Zero-point energy of ¹³⁰Te¹⁹F⁺ from local energies

The ³Σ⁻ state of ¹³⁰Te¹⁹F⁺, not rotating and with electron spin ignored, is modelled in cm⁻¹ on the whole line by

H = −3.295 d²/dx² + V, V = 38850y² + 800y³ + 2900y⁴, y = 1 − e⁻ˣ < 1.

Here x = 1.8(r − 1.848) for a bond length r in Å, and the reduced mass 16.574 u gives the kinetic coefficient K = 3.295. V was fitted to B3LYP/def2-TZVPP energies from 1.66 to 2.14 Å (rms error 2 cm⁻¹ about its unrounded minimum) and made to keep a single well outside that range; the rounded numbers define H.

Enclose the lowest eigenvalue E₀, and test the spectroscopic formulas for ¹³⁰Te¹⁹F⁺ against it. All claims are about this model, not about experiment.

Bounds, including any figure marked "at least", are rounded outwards (lower ones down, upper ones up). Slacks and percentages come from the printed numbers.

Expanding, V = 38850(x² − 0.9794x³ + 0.6271x⁴ + …). Perturbation theory then gives levels Y₀₀ + ωₑ(v + ½) − ωₑxₑ(v + ½)², with ωₑ = 2√(3.295·38850) = 715.571799, ωₑxₑ = 2.826905 and Dunham's constant Y₀₀ = 0.083448.

A Morse curve D(y − η)² has levels (2v + 1)√(KD)(1 − η) − K(v + ½)². With D = 38825 and η = −5.4×10⁻⁵, V minus that curve is about −0.0001132 − 4.193y + 25y² + 800y³ + 2900y⁴, which is at least −0.08 (lowest at y = 0.031). So

E₀ ≥ √(3.295·38825)·1.000054 − 3.295/4 − 0.08 ≥ 356.78.

For A = d/dx + W(y), H = K A†A + U with U = V − KW² + K(1 − y)dW/dy, so E₀ ≥ min U. A linear W repeats the Morse comparison. A term wy² in W would cancel the 800y³ at w ≈ 1.12, and keeps U bounded below for |w| < √(2900/3.295) = 29.7. Take

W = −0.4897 + 108.62y + 1.12y²,
U ≈ 357.113 + 0.008y − 29.18y² − 1.702y³ + 2896y⁴.

U has minima 357.039 at y = −0.071 and 357.039 at y = 0.071, so E₀ ≥ 357.03. That removes 65% of the Morse bound's slack. It is still 0.13 under the best upper bound below, 357.1619033. In an uncertified grid solution the discarded K⟨A†A⟩ accounts for 0.00011 cm⁻¹, and the rest is the mean of U above the bound.

From above, take φ = exp(−108.21x − 108.7e⁻ˣ). Integrating by parts, 217.4⟨yⁿ⁺¹⟩ = (0.98 − n)⟨yⁿ⟩ + n⟨yⁿ⁻¹⟩, so ⟨y⟩ = 0.004508, ⟨y²⟩ = 0.00459940130, ⟨y³⟩ = 1.9891×10⁻⁵ and ⟨y⁴⟩ = 6.32844×10⁻⁵. The kinetic energy is 3.295·108.21/2, and

E₀ ≤ ⟨H⟩ ≈ 178.275975 + 178.686741 + 0.015913 + 0.183525, at most 357.16216.

The local energy Hφ/φ ≈ 357.375 − 7.163y − 82.7y² + 800y³ + 2900y⁴ has variance σ² = 0.43092. Also V ≥ 38900(y + 0.0002)² − 2, which puts E₁ above 1064. Temple's inequality, E₀ ≥ ⟨H⟩ − σ²/(E₁ − ⟨H⟩), then lowers ⟨H⟩ by 0.43092/(1064 − 357.16216) ≈ 0.000610, to E₀ ≥ 357.16154.

Now multiply φ by a polynomial F(y). Any positive ψ gives Barta's bound E₀ ≥ min Hψ/ψ, which is the factorization with W = −ψ′/ψ; a linear program chooses F for it. Temple's bound uses the F of lowest energy (Ritz's). Each slack is the distance below 357.1619033, relative to the anharmonic shift |E₀ − ωₑ/2| = 0.624.

degree ≤ | Barta | slack | Temple | slack | Ritz (upper) | time
0 | 352.82 | 696% | 357.16154 | 0.058% | 357.16216 | 100 ms
2 | 356.84 | 52% | 357.16156 | 0.055% | 357.16208 | 400 ms
4 | 357.00 | 26% | 357.1618998 | 0.00056% | 357.1619041 | 400 ms
6 | 357.1562 | 0.91% | 357.1619032 | 1.6×10⁻⁵% | 357.1619033 | 600 ms
8 | 357.16176 | 0.023% | 357.1619032 | 1.6×10⁻⁵% | 357.1619033 | 1.6 s

Barta's certificate for degree ≤ 6 is F = 1 + 8×10⁻⁵ y + 0.03322y² − 0.339y³ − 1.273y⁴ − 0.839y⁵ + 1.42y⁶. Its local energy dips to 357.15626 at y = −0.134, 357.15623 at y = −0.011 and 357.15622 at y = 0.101, while φ has an rms width of 0.068 in y. Sturm's theorem shows that neither F nor (H − 357.1562)(Fφ)/φ has a root with y ≤ 1.

Barta's bound passes Temple's for φ alone at degree 8. For ¹³⁰Te¹⁹F⁺ the best enclosure is 357.1619032 ≤ E₀ ≤ 357.1619033 cm⁻¹. Hence ωₑ/2 = 357.786 is too high by at least 0.62, ωₑ/2 − ωₑxₑ/4 = 357.0792 is too low by at least 0.082 and ωₑ/2 − ωₑxₑ/4 + Y₀₀ = 357.162621 is too high by at least 0.00071.

Gaps and ratios use the printed bounds unless stated. Intermediate decimals and uncertified values are each rounded from full precision. The final lower bound is the table's at degree 6, and the worked certificates are lower rungs.